NH₂⁸⁺ as a scalene triangle: a lower bound from the local energy, built term by term

An electron moves around these fixed nuclei, with positions (x, y, z) in bohr:
  1: charge 7 at (0, 0, 0)
  2: charge 1 at (0.27, −0.17, 0)
  3: charge 1 at (0.45, 0.03, 0)
E is the ground-state energy. In atomic units, without the constant repulsion between the nuclei, H = −∇²/2 + V, where V is the sum over the nuclei of −(charge)/(distance from the nucleus). Write Δ for ∇².
A variational calculation with many Gaussians gives E ≈ −29.853 (computed). The task is to prove a lower bound without a basis set.

Terms that are alike share a coefficient, and are written as sums:
  Σ_A is over nucleus 1
  Σ_B is over nucleus 2
  Σ_C is over nucleus 3
  Σ_K is over the pair (2, 3), 0.27 apart
  Σ_L is over the pair (1, 2), 0.32 apart
  Σ_M is over the pair (1, 3), 0.45 apart
  Σ_T is over the triple (1, 2, 3)
Inside a sum, a, b and d are the electron's distances from the first, second and third nucleus. So |∇a| = 1 and Δa = 2/a, and c = ∇a·∇b is the cosine of the angle between the directions to the two nuclei. Also r² = x² + y² + z².

The local energy of φ = exp(−S) is
  W = Hφ/φ = V + ΔS/2 − |∇S|²/2.
For any state ψ, integration by parts gives ⟨ψ|H − W|ψ⟩ = ∫|∇ψ − ψ∇φ/φ|²/2 ≥ 0, so E ≥ inf W (Barta's inequality). Here S must be finite inside the region. It may have cusps, but no kink across a surface, which would add a delta function to W. W is concave in the coefficients of S, so optimizing them is a convex problem with one constraint for each configuration, and only a few constraints are active. Adding a multiple of f to S changes W at the rate Δf/2 − ∇S·∇f. It can raise the best bound by at most its coefficient times the sum of these rates, weighted by the active constraints' Lagrange multipliers. Limits are for ε → 0⁺. Where W diverges, the constraint is that its leading coefficient is not negative, and the rates are those of that coefficient. The rates use the printed coefficients. Multipliers and optimized values are only computed. The multipliers add up to 1, apart from those where W diverges, and negligible ones are left out. “Proved” means that W ≥ the bound was verified for all configurations by interval arithmetic on boxes, with 1/r as a coordinate far away, and with each pole bounded through its coefficient. Proved bounds are rounded down, and the gaps and their percentages come from the bounds and E as printed.

Start with S = α Σ_A(a) + β Σ_B(a) + γ Σ_C(a), a product of orbitals on all the nuclei. W's poles at the nuclei must not be negative, so α ≥ 7, β ≥ 1 and γ ≥ 1. But far away all the ∇a are parallel, so |∇S|² tends to at least 81, and the best bound is only −81/2. S needs each cusp only near its own nucleus.

Each new term comes from a scan of simple ones, with additive constants sized from the variational calculation. Every candidate in turn is added, with all the coefficients roughly optimized, and one is picked by how close its bound comes to the computed E, with a penalty for a long formula. The other candidates shown are sampled afterwards, favouring those that gain, but leaving out any that beat it or nearly tie. Pairs of the candidates shown are tried too, though some may be skipped. A pair is kept only if it looks clearly better than those tried that include the term picked and have no tiny coefficient. The search also tries dropping a term that it added earlier, or changing any additive constant in it. These tries are reported only when they are adopted.

Round 1. About 280 candidates are tried for a term δf, including these:
  f = ln(Σ_A(exp(−4a)) + Σ_B(exp(−4a)) + 0.7 Σ_C(exp(−4a))).
  f = Σ_K(1/(0.1 + ab)), Δf = Σ_K(−2a/(b(0.1 + ab)²) − 2b/(a(0.1 + ab)²) − 2c/(0.1 + ab)² + 2a²/(0.1 + ab)³ + 2b²/(0.1 + ab)³ + 4abc/(0.1 + ab)³).
  f = Σ_A(a²/(0.5 + a)), Δf = Σ_A(6/(0.5 + a) − 6a/(0.5 + a)² + 2a²/(0.5 + a)³).
  f = ln(5 Σ_A(exp(−6a)) + Σ_B(exp(−6a)) + Σ_C(exp(−6a))).
With all the coefficients optimized again:
  f | best δ | bound
  ln(Σ_A(exp(−4a)) + Σ_B(exp(−4a)) + 0.7 Σ_C(exp(−4a))) | −0.52 | −30.9
  Σ_K(1/(0.1 + ab)) | −0.038 | −37.6
  Σ_A(a²/(0.5 + a)) | −0.065 | −40.1
  ln(5 Σ_A(exp(−6a)) + Σ_B(exp(−6a)) + Σ_C(exp(−6a))) | −0.33 | −30.4
Keep ln(5 Σ_A(exp(−6a)) + Σ_B(exp(−6a)) + Σ_C(exp(−6a))), so that S = α Σ_A(a) + β Σ_B(a) + γ Σ_C(a) + δ ln(5 Σ_A(exp(−6a)) + Σ_B(exp(−6a)) + Σ_C(exp(−6a))).
With δ = −0.34, γ = 0.12, β = 0.16 and α = 5.1, E ≥ −30.39 is proved, which leaves a gap of 0.54 to the computed E.
At the optimum, the active constraints are:
  (1) (0.15, −0.05, 0.18), 0.24 from nucleus 1: multiplier 0.63
  (2) (−0.08, 0.02, 0), 0.082 from nucleus 1: multiplier 0.35
  (3) (0.4, −0.17, 0), 0.13 from nucleus 2: multiplier 0.02

Round 2. About 270 candidates are tried for a term ηf, including these:
  f = Σ_T(1/(a + b + d)).
  f = z²/√(0.1 + r²), Δf = −7z²/((0.1 + r²)√(0.1 + r²)) + 3r²z²/((0.1 + r²)²√(0.1 + r²)) + 2/√(0.1 + r²).
  f = x/(0.03 + r²)², Δf = 24r²x/(0.03 + r²)⁴ − 20x/(0.03 + r²)³.
  f = Σ_L(ln(a + b)), Δf = Σ_L(2/(a(a + b)) + 2/(b(a + b)) − 2(1 + c)/(a + b)²).
  f = ln(Σ_A(exp(−6a)) + 5 Σ_B(exp(−6a)) + Σ_C(exp(−6a))).
With all the coefficients optimized again:
  f | rates at (1), (2), (3) | weighted sum | best η | bound
  Σ_T(1/(a + b + d)) | 3.4, 13, 9.2 | 6.9 | 0.014 | −30.29
  z²/√(0.1 + r²) | −3.2, 3.1, 1.9 | −0.89 | −0.013 | −30.37
  x/(0.03 + r²)² | 480, 14000, 340 | 5200 | 0.000056 | −30.17
  Σ_L(ln(a + b)) | −5.0, −8.4, −11 | −6.3 | −0.035 | −30.19
  ln(Σ_A(exp(−6a)) + 5 Σ_B(exp(−6a)) + Σ_C(exp(−6a))) | −5.1, −2.5, −5.2 | −4.2 | −0.027 | −30.30
Keep x/(0.03 + r²)², so that S = α Σ_A(a) + β Σ_B(a) + γ Σ_C(a) + δ ln(5 Σ_A(exp(−6a)) + Σ_B(exp(−6a)) + Σ_C(exp(−6a))) + ηx/(0.03 + r²)².
With η = 0.00006, δ = −0.33, γ = 0.13, β = 0.18 and α = 5.11, E ≥ −30.19 is proved, which leaves a gap of 0.34.
At the optimum, the active constraints are:
  (1) (0.11, −0.07, 0.19), 0.23 from nucleus 1: multiplier 0.26
  (2) (0.016, 0.083, 0), 0.085 from nucleus 1: multiplier 0.26
  (3) (0.01, −0.21, 0), 0.21 from nucleus 1: multiplier 0.26
  (4) (−0.146, 0.051, 0), 0.15 from nucleus 1: multiplier 0.15
  (5) (0.4, −0.17, 0), 0.13 from nucleus 2: multiplier 0.06
  (6) (−0.017, 0.012, 0), 0.021 from nucleus 1: multiplier 0.01

Round 3. About 270 candidates are tried for a term ζf, including these:
  f = ln(Σ_A(exp(−4a)) + 5 Σ_B(exp(−4a)) + Σ_C(exp(−4a))).
  f = Σ_L(ln(a + b)).
  f = xy/(0.1 + r²), Δf = 8r²xy/(0.1 + r²)³ − 14xy/(0.1 + r²)².
  f = Σ_L(ln(0.01 + (a − b)²)), Δf = Σ_L(4(a − b)/(a(0.01 + (a − b)²)) − 4(a − b)/(b(0.01 + (a − b)²)) + 4(1 − c)/(0.01 + (a − b)²) + 8(a − b)²(c − 1)/(0.01 + (a − b)²)²).
  f = Σ_L(ln(0.03 + (a − b)²)), Δf = Σ_L(4(a − b)/(a(0.03 + (a − b)²)) − 4(a − b)/(b(0.03 + (a − b)²)) + 4(1 − c)/(0.03 + (a − b)²) + 8(a − b)²(c − 1)/(0.03 + (a − b)²)²).
With all the coefficients optimized again:
  f | rates at (1), (2), (3), (4), (5), (6) | weighted sum | best ζ | bound
  ln(Σ_A(exp(−4a)) + 5 Σ_B(exp(−4a)) + Σ_C(exp(−4a))) | −2.2, −1.9, −3.4, 14, −3.9, −53 | −0.61 | no gain (meaning under about 1% of what is left to gain)
  Σ_L(ln(a + b)) | −6.0, −0.58, −4.2, −15, −11, 85 | −4.9 | −0.017 | −30.13
  xy/(0.1 + r²) | 3.5, −2.5, 0.40, 7.7, 6.4, 1.6 | 1.9 | no gain
  Σ_L(ln(0.01 + (a − b)²)) | 140, −48, 120, −25, −37, −260 | 47 | 0.00055 | −30.16
  Σ_L(ln(0.03 + (a − b)²)) | 58, −36, 60, −21, −31, −220 | 14 | 0.0029 | −30.15
Keep Σ_L(ln(a + b)), so that S = α Σ_A(a) + β Σ_B(a) + γ Σ_C(a) + δ ln(5 Σ_A(exp(−6a)) + Σ_B(exp(−6a)) + Σ_C(exp(−6a))) + ηx/(0.03 + r²)² + ζ Σ_L(ln(a + b)).
With ζ = −0.02, η = 0.00005, δ = −0.331, γ = 0.13, β = 0.213 and α = 5.16, E ≥ −30.14 is proved, which leaves a gap of 0.29.
At the optimum, the active constraints are:
  (1) (0.124, −0.062, 0.207), 0.25 from nucleus 1: multiplier 0.66
  (2) (−0.176, 0.045, 0), 0.18 from nucleus 1: multiplier 0.25
  (3) (0.09, −0.04, 0), 0.098 from nucleus 1: multiplier 0.05
  (4) (0.41, −0.18, 0), 0.14 from nucleus 2: multiplier 0.04
  (5) (ε, 0, 0), on nucleus 1: εW → α − 5.75δ + 3.13ζ − 7 (to three digits), multiplier 2.3

Round 4. About 270 candidates are tried for a term κf, including these:
  f = ln(Σ_A(exp(−6a)) + 10 Σ_B(exp(−6a)) + Σ_C(exp(−6a))).
  f = Σ_K(a/(0.05 + b)), Δf = Σ_K(2/(a(0.05 + b)) − 2a/(b(0.05 + b)²) − 2c/(0.05 + b)² + 2a/(0.05 + b)³).
  f = Σ_A(ln(0.05 + a)), Δf = Σ_A(2/(a(0.05 + a)) − 1/(0.05 + a)²).
  f = ln(Σ_A(exp(−15a)) + 0.5 Σ_B(exp(−15a)) + Σ_C(exp(−15a))).
  f = Σ_M(1/(0.03 + ab)), Δf = Σ_M(−2a/(b(0.03 + ab)²) − 2b/(a(0.03 + ab)²) − 2c/(0.03 + ab)² + 2a²/(0.03 + ab)³ + 2b²/(0.03 + ab)³ + 4abc/(0.03 + ab)³).
With all the coefficients optimized again:
  f | rates at (1), (2), (3), (4), (5) | weighted sum | best κ | bound
  ln(Σ_A(exp(−6a)) + 10 Σ_B(exp(−6a)) + Σ_C(exp(−6a))) | −2.2, 24, −47, −2.6, −2.4 | −3.4 | −0.023 | −30.083
  Σ_K(a/(0.05 + b)) | 0.25, −2.1, 15, 6.5, 0 | 0.65 | no gain
  Σ_A(ln(0.05 + a)) | −15, −18, 2.8, −11, 20 | 31 | 0.0016 | −30.107
  ln(Σ_A(exp(−15a)) + 0.5 Σ_B(exp(−15a)) + Σ_C(exp(−15a))) | 62, 29, −30, 37, −15 | 14 | 0.011 | −30.030
  Σ_M(1/(0.03 + ab)) | 150, 280, −14, 110, −500 | −980 | −0.000068 | −30.104
Keep ln(Σ_A(exp(−15a)) + 0.5 Σ_B(exp(−15a)) + Σ_C(exp(−15a))), so that S = α Σ_A(a) + β Σ_B(a) + γ Σ_C(a) + δ ln(5 Σ_A(exp(−6a)) + Σ_B(exp(−6a)) + Σ_C(exp(−6a))) + ηx/(0.03 + r²)² + ζ Σ_L(ln(a + b)) + κ ln(Σ_A(exp(−15a)) + 0.5 Σ_B(exp(−15a)) + Σ_C(exp(−15a))).
With κ = 0.01, ζ = −0.024, η = 0.00003, δ = −0.37, γ = 0.11, β = 0.209 and α = 5.096, E ≥ −30.037 is proved, which leaves a gap of 0.18.
At the optimum, the active constraints are:
  (1) (0.07, 0.03, 0.2), 0.21 from nucleus 1: multiplier 0.33
  (2) (0.194, −0.138, 0.196), 0.21 from nucleus 2: multiplier 0.32
  (3) (−0.134, 0.081, 0), 0.16 from nucleus 1: multiplier 0.26
  (4) (0.07, −0.06, 0), 0.092 from nucleus 1: multiplier 0.09
  (5) (ε, 0, 0), on nucleus 1: εW → α − 5.75δ + 3.13ζ − 14.9κ − 7 (to three digits), multiplier 1.8

Round 5. About 250 candidates are tried for a term νf, including these:
  f = x²/√(0.01 + r²), Δf = −7x²/((0.01 + r²)√(0.01 + r²)) + 3r²x²/((0.01 + r²)²√(0.01 + r²)) + 2/√(0.01 + r²).
  f = Σ_L(1/(a + b)), Δf = Σ_L(−2/(a(a + b)²) − 2/(b(a + b)²) + 4(1 + c)/(a + b)³).
  f = Σ_K((a − b)³), Δf = Σ_K(−6a²/b + 30a + 6b²/a − 30b − 12ac + 12bc).
  f = Σ_K(1/(0.03 + ab)), Δf = Σ_K(−2a/(b(0.03 + ab)²) − 2b/(a(0.03 + ab)²) − 2c/(0.03 + ab)² + 2a²/(0.03 + ab)³ + 2b²/(0.03 + ab)³ + 4abc/(0.03 + ab)³).
  f = Σ_L((a − b)³), Δf = Σ_L(−6a²/b + 30a + 6b²/a − 30b − 12ac + 12bc).
With all the coefficients optimized again:
  f | rates at (1), (2), (3), (4), (5) | weighted sum | best ν | bound
  x²/√(0.01 + r²) | 2.8, −1.4, −7.4, −1.9, 0 | −1.6 | no gain
  Σ_L(1/(a + b)) | 26, 24, 32, −150, −9.8 | −6.6 | −0.011 | −29.999
  Σ_K((a − b)³) | −0.14, −0.25, −0.084, 0.10, 0 | −0.14 | −0.080 | −30.021
  Σ_K(1/(0.03 + ab)) | 68, 82, 84, −250, 0 | 48 | 0.00022 | −30.024
  Σ_L((a − b)³) | −0.55, 0.26, 1.3, −2.0, 0.31 | 0.62 | 0.041 | −30.010
Keep Σ_L(1/(a + b)), so that S = α Σ_A(a) + β Σ_B(a) + γ Σ_C(a) + δ ln(5 Σ_A(exp(−6a)) + Σ_B(exp(−6a)) + Σ_C(exp(−6a))) + ηx/(0.03 + r²)² + ζ Σ_L(ln(a + b)) + κ ln(Σ_A(exp(−15a)) + 0.5 Σ_B(exp(−15a)) + Σ_C(exp(−15a))) + ν Σ_L(1/(a + b)).
With ν = −0.01, κ = 0.009, ζ = −0.07, η = 0.00003, δ = −0.364, γ = 0.103, β = 0.27 and α = 5.168, E ≥ −30.003 is proved, which leaves a gap of 0.15.

In all, S = 5.168 Σ_A(a) + 0.27 Σ_B(a) + 0.103 Σ_C(a) − 0.364 ln(5 Σ_A(exp(−6a)) + Σ_B(exp(−6a)) + Σ_C(exp(−6a))) + 0.00003x/(0.03 + r²)² − 0.07 Σ_L(ln(a + b)) + 0.009 ln(Σ_A(exp(−15a)) + 0.5 Σ_B(exp(−15a)) + Σ_C(exp(−15a))) − 0.01 Σ_L(1/(a + b))
gives E ≥ −30.003. The gap is 0.50% of the binding energy, −E.